Ising model on the pyrochlore lattice, with J₁, J₂, J₃′ and Y

The infinite pyrochlore lattice has sites (0,0,0), (1,1,0), (1,0,1), (0,1,1), repeated with periods (2,2,0), (2,0,2) and (0,2,2), with metric R² = x² + y² + z². Each site has a spin σ = ±1, and H = Σ J σᵢσⱼ + Σ Y σᵢσⱼσₖσₗ, counting each pair once, with couplings labelled by symmetry class. Y acts on every image of the regular tetrahedron (0,0,0), (1,1,0), (1,0,1), (0,1,1) (1/2 per site).

class | R² | example | pairs per site
1 | 2 | (0,0,0) to (1,1,0) | 3
2 | 6 | (0,0,0) to (2,−1,1) | 6
3′ | 8 | (0,0,0) to (2,2,0), a site at its midpoint | 3

Bound the ground-state energy per site, E₀, for (J₁, J₂, J₃′, Y) = (6, −3, −2, 2), (4, −1, 1, −2), (−3, 1, 1, −1), (4, 1, 2, −1) and (8, 5, 3, −1).

With spatial averages C = ⟨σᵢσⱼ⟩ and U = ⟨σᵢσⱼσₖσₗ⟩, the energy per site is E = 3J₁C₁ + 6J₂C₂ + 3J₃′C₃′ + (1/2)YU. An inequality that holds in every state of a small cluster can be averaged over all the cluster's symmetry images. That makes it a linear constraint on these moments in any configuration, periodic or not. Below, a, b, c, … are the values on a cluster's sites, in order, and brackets give the classes of their pairs. Each step adds a constraint that the last optimum violates, and minimizes E again. The steps were picked from a wider search, with the final certificate known.

For (6, −3, −2, 2), E = 18C₁ − 18C₂ − 6C₃′ + U. Term by term, E ≥ −43 at the moments (C₁, C₂, C₃′, U) = (−1, 1, 1, −1).
On the triangle a (0,0,0), b (1,1,0), c (2,−1,1) [ab in class 1; ac, bc in 2], ⟨(a+b−c)²⟩ = 3 + 2C₁ − 4C₂ ≥ 1, as the sum is odd, so L₁ = 1 + C₁ − 2C₂ ≥ 0. It was −2 at the last optimum; now linear programming gives E ≥ −25 at (−1, 0, 1, −1).
On the right triangle a (0,0,0), b (2,2,0), c (1,0,1) [ac in 1; bc in 2; ab in 3′], (a−b+c)² ≥ 1 gives L₂ = 1 + C₁ − C₂ − C₃′ ≥ 0. It was −1; now E ≥ −19 at (−1, 0, 0, −1).
On (0,0,0), (1,1,0), (1,0,1) [all pairs in class 1], (a+b+c)² ≥ 1 gives L₃ = 1 + 3C₁ ≥ 0. It was −2; now E ≥ −15 at (−1/3, 1/3, 1/3, −1).
On the regular tetrahedron a (0,0,0), b (1,1,0), c (1,0,1), d (0,1,1) [all pairs in class 1; abcd in U], ⟨(1−a)(1−b)(1−c)(1−d) + (1+a)(1+b)(1+c)(1+d)⟩ = 2 + 12C₁ + 2U, so L₄ = 1 + 6C₁ + U ≥ 0. It was −2; now E ≥ −13 at (−1/3, 1/3, 1/3, 1).
On a (2,1,−1), b (0,0,0), c (2,2,0), d (1,0,1), e (0,1,1) [ac, bd, be, de in 1; ab, ad, cd, ce in 2; ae, bc in 3′], ⟨(b+d+e−a−c)²⟩ = 5 + 8C₁ − 8C₂ − 4C₃′ ≥ 1, so L₅ = 1 + 2C₁ − 2C₂ − C₃′ ≥ 0. It was −2/3; now E ≥ −10 at (0, 1/2, 0, −1).
The certificate is E + 10 = 3L₁ + (1/2)L₄ + 6L₅ + (1/2)(1 + U), in which no term is negative. From above, a search of periodic cells suggests σ = −1 only at (0,0,0), (2,3,1), (3,1,2), (1,2,3), with periods (4,0,0), (0,4,0), (0,0,4) (16-site cell). Per cell 24 of 48, 24 of 96 and 24 of 48 pairs are antiparallel, which matches the optimum, so E₀ = −10.
Relative to the ordering energy (a uniformly random configuration’s energy minus this one’s), 10, the gap went 330%, 150%, 90%, 50%, 30%, 0, and dropping one constraint reopens it to 30% (L₁), 10% (L₄) or 30% (L₅). For general couplings the multipliers are 3J₃′ − 3J₂ on L₁, (J₁ + J₂ + J₃′)/2 on L₄, −3J₃′ on L₅ and (Y − J₁ − J₂ − J₃′)/2 on (1 + U). Varying J₃′ alone, the proof holds for −3 ≤ J₃′ ≤ −1. Below −3 the structure is beaten by σ = +1 only where x − y − z ≡ 2 mod 4 (4-site cell), with moments (0, 0, 1, −1). Above −1 it is beaten by σ = −1 only where 2x + y ≡ 0, 1 mod 4 (8-site cell), with moments (−1/3, 1/3, −1/3, 1).

For (4, −1, 1, −2), E = 12C₁ − 6C₂ + 3C₃′ − U. With L₁ to L₅, E ≥ −10 at (−1/3, 1/3, −1, 1).
On (0,0,0), (1,1,0), (2,2,0) [ab, bc in 1; ac in 3′], (a+b+c)² ≥ 1 gives L₆ = 1 + 2C₁ + C₃′ ≥ 0. It was −2/3; now E ≥ −8 at (−1/3, 1/3, −1/3, 1).
The certificate is E + 8 = 3L₁ + L₃ + 3L₆ + (1 − U). Take σ = −1 only where 2x + y ≡ 0, 1 mod 4 (8-site cell). Per cell 16 of 24, 16 of 48 and 16 of 24 pairs are antiparallel, which matches the optimum, so E₀ = −8.
Relative to the ordering energy, 8, the gap went 25%, 0, and dropping one constraint reopens it to 25% (L₁) or 25% (L₆). Dropping just L₃ costs nothing. As C₃′ = −1/3 − (2/3)L₃ + L₆, any configuration within ε of E₀ has −1/3 − (2/3)ε ≤ C₃′ ≤ −1/3 + (1/3)ε.

For (−3, 1, 1, −1), E = −9C₁ + 6C₂ + 3C₃′ − (1/2)U. With L₁ to L₆, E ≥ −37/2 at (1, −1, −1, 1).
On (−1,−1,0), (0,0,0), (1,0,1) [ab, bc in 1; ac in 2], (a−b+c)² ≥ 1 gives L₇ = 1 − 2C₁ + C₂ ≥ 0. It was −2; now E ≥ −19/2 at (0, −1, −1, 1).
On (2,2,0), (1,0,1), (3,1,2) [all pairs in class 2], (a+b+c)² ≥ 1 gives L₈ = 1 + 3C₂ ≥ 0. It was −2; now E ≥ −17/2 at (1/3, −1/3, −1, 1).
On the sites of L₆, (a−b+c)² ≥ 1 gives L₉ = 1 − 2C₁ + C₃′ ≥ 0. It was −2/3; now E ≥ −13/2 at (1/3, −1/3, −1/3, 1).
The certificate is E + 13/2 = (3/2)L₇ + (3/2)L₈ + 3L₉ + (1/2)(1 − U). Take σ = −1 only where y ≡ 0, 3 mod 4 (8-site cell). Per cell 8 of 24, 32 of 48 and 16 of 24 pairs are antiparallel, which matches the optimum, so E₀ = −13/2.
Relative to the ordering energy, 13/2, the gap went 185%, 46%, 31%, 0, and dropping one constraint reopens it to 31% (L₇), 46% (L₈) or 31% (L₉). The simpler choice of σ = +1 everywhere has moments (1, 1, 1, 1), so the certificate's nonzero term is L₈ = 4, and it lies (3/2)·4 = 6 above the lower bound.

For (4, 1, 2, −1), E = 12C₁ + 6C₂ + 6C₃′ − (1/2)U. With L₁ to L₉, E ≥ −17/2 at (−1/3, −1/3, −1/3, 1).
On the sites of L₅, ⟨(a+b+c+d+e)²⟩ = 5 + 8C₁ + 8C₂ + 4C₃′ ≥ 1, so L₁₀ = 1 + 2C₁ + 2C₂ + C₃′ ≥ 0. It was −2/3; now E ≥ −13/2 at (−1/3, 0, −1/3, 1).
On a (2,1,−1), b (0,0,0), c (1,1,0), d (2,2,0), e (0,1,1) [ac, ad, bc, be, cd, ce in 1; ab, de in 2; ae, bd in 3′], ⟨(a+b+c+d+e)²⟩ = 5 + 12C₁ + 4C₂ + 4C₃′ ≥ 1, so L₁₁ = 1 + 3C₁ + C₂ + C₃′ ≥ 0. It was −1/3, but (0, 0, −1, 1) still reaches −13/2.
On a (2,1,−1), b (1,2,−1), c (0,0,0), d (1,1,0), e (2,2,0), f (1,0,1), g (0,1,1), add these lines, whose means follow the arrows:
  ad + bd + cd + de + df + dg − 2(ab + ae + be + cf + cg + fg) → −6C₁
  −2(ac + af + bc + bg + ef + eg) → −12C₂
  4(ag + bf + ce) → 12C₃′
  −3(abde + cdfg) → −6U
Over 2⁷ states the least sum is −12, so L₁₂ = 2 − C₁ − 2C₂ + 2C₃′ − U ≥ 0. It was −1; now E ≥ −6 at (0, 0, −1, 0).
The certificate is E + 6 = (1/4)L₆ + (9/4)L₁₀ + (5/2)L₁₁ + (1/2)L₁₂. Take σ = −1 only at (0,0,0), (−2,2,0), (3,3,0), (1,0,1), (0,1,1), (3,2,1), (2,3,1), (0,−2,2), (1,−1,2), (−2,0,2), (−1,1,2), (0,−1,3), (−1,0,3), (2,1,3), (1,2,3), (1,1,4), with periods (4,4,0), (4,0,4), (0,4,4) (32-site cell). Per cell 48 of 96, 96 of 192 and 96 of 96 pairs are antiparallel, which matches the optimum, so E₀ = −6.
Relative to the ordering energy, 6, the gap went 42%, 8.3%, 8.3%, 0, and dropping one constraint reopens it to 14% (L₁₀), 8.3% (L₁₁) or 8.3% (L₁₂). Dropping just L₆ costs nothing. For general couplings the multipliers are (24J₃′ + 11Y − 6J₁ − 12J₂)/4 on L₆, (12J₂ + 12J₃′ + 3Y − 6J₁)/4 on L₁₀, (6J₁ − 12J₃′ − 5Y)/2 on L₁₁ and −Y/2 on L₁₂. Varying J₃′ alone, the proof holds for 47/24 ≤ J₃′ ≤ 29/12.

For (8, 5, 3, −1), E = 24C₁ + 30C₂ + 9C₃′ − (1/2)U. With L₁ to L₁₂, E ≥ −31/2 at (−1/3, −1/3, 1/3, 1).
On a (2,1,−1), b (0,0,0), c (1,1,0), d (2,2,0), e (1,0,1) [ac, ad, bc, be, cd, ce in 1; ab, ae, de in 2; bd in 3′], ⟨(a+b+c+d+e)²⟩ = 5 + 12C₁ + 6C₂ + 2C₃′ ≥ 1, so L₁₃ = 2 + 6C₁ + 3C₂ + C₃′ ≥ 0. It was −2/3; now E ≥ −29/2 at (−1/6, −1/3, 0, 1).
On a (2,1,−1), b (1,2,−1), c (0,0,0), d (1,1,0), e (2,2,0), f (1,0,1), g (0,1,1) [ab, ad, ae, bd, be, cd, cf, cg, de, df, dg, fg in 1; ac, af, bc, bg, ef, eg in 2; ag, bf, ce in 3′], ⟨(a+b+c+d+e+f+g)²⟩ = 7 + 24C₁ + 12C₂ + 6C₃′ ≥ 1, so L₁₄ = 1 + 4C₁ + 2C₂ + C₃′ ≥ 0. It was −1/3; now E ≥ −27/2 at (0, −1/3, −1/3, 1).
On the sites of L₁₂, add:
  ab + ae + be + cf + cg + fg → 6C₁
  ac + af + bc + bg + ef + eg → 6C₂
  ag + bf + ce → 3C₃′
  −(abde + cdfg) → −2U
Over 2⁷ states the least sum is −3, so L₁₅ = 3 + 6C₁ + 6C₂ + 3C₃′ − 2U ≥ 0. It was −2; now E ≥ −13 at (0, −1/3, −1/3, 0).
The certificate is E + 13 = 4L₈ + (21/4)L₁₀ + 3L₁₄ + (1/4)L₁₅. Take σ = −1 only at (0,2,−2), (1,3,−2), (0,3,−1), (0,0,0), (−2,2,0), (3,3,0), (1,0,1), (0,1,1), (3,2,1), (2,3,1), (−2,0,2), (−1,1,2), (−1,0,3), (2,1,3), (1,2,3), (1,1,4), with periods (0,4,0), (4,0,4), (4,0,−4) (32-site cell). Per cell 48 of 96, 128 of 192 and 64 of 96 pairs are antiparallel, which matches the optimum, so E₀ = −13.
Relative to the ordering energy, 13, the gap went 19%, 12%, 3.8%, 0, and dropping one constraint reopens it to 62% (L₈), 9.0% (L₁₀), 7.7% (L₁₄) or 3.8% (L₁₅). As U = (3/2)L₁₀ − (1/2)L₁₅, any configuration within ε of E₀ has −2ε ≤ U ≤ (2/7)ε.

The searches whose results were kept took 1 s.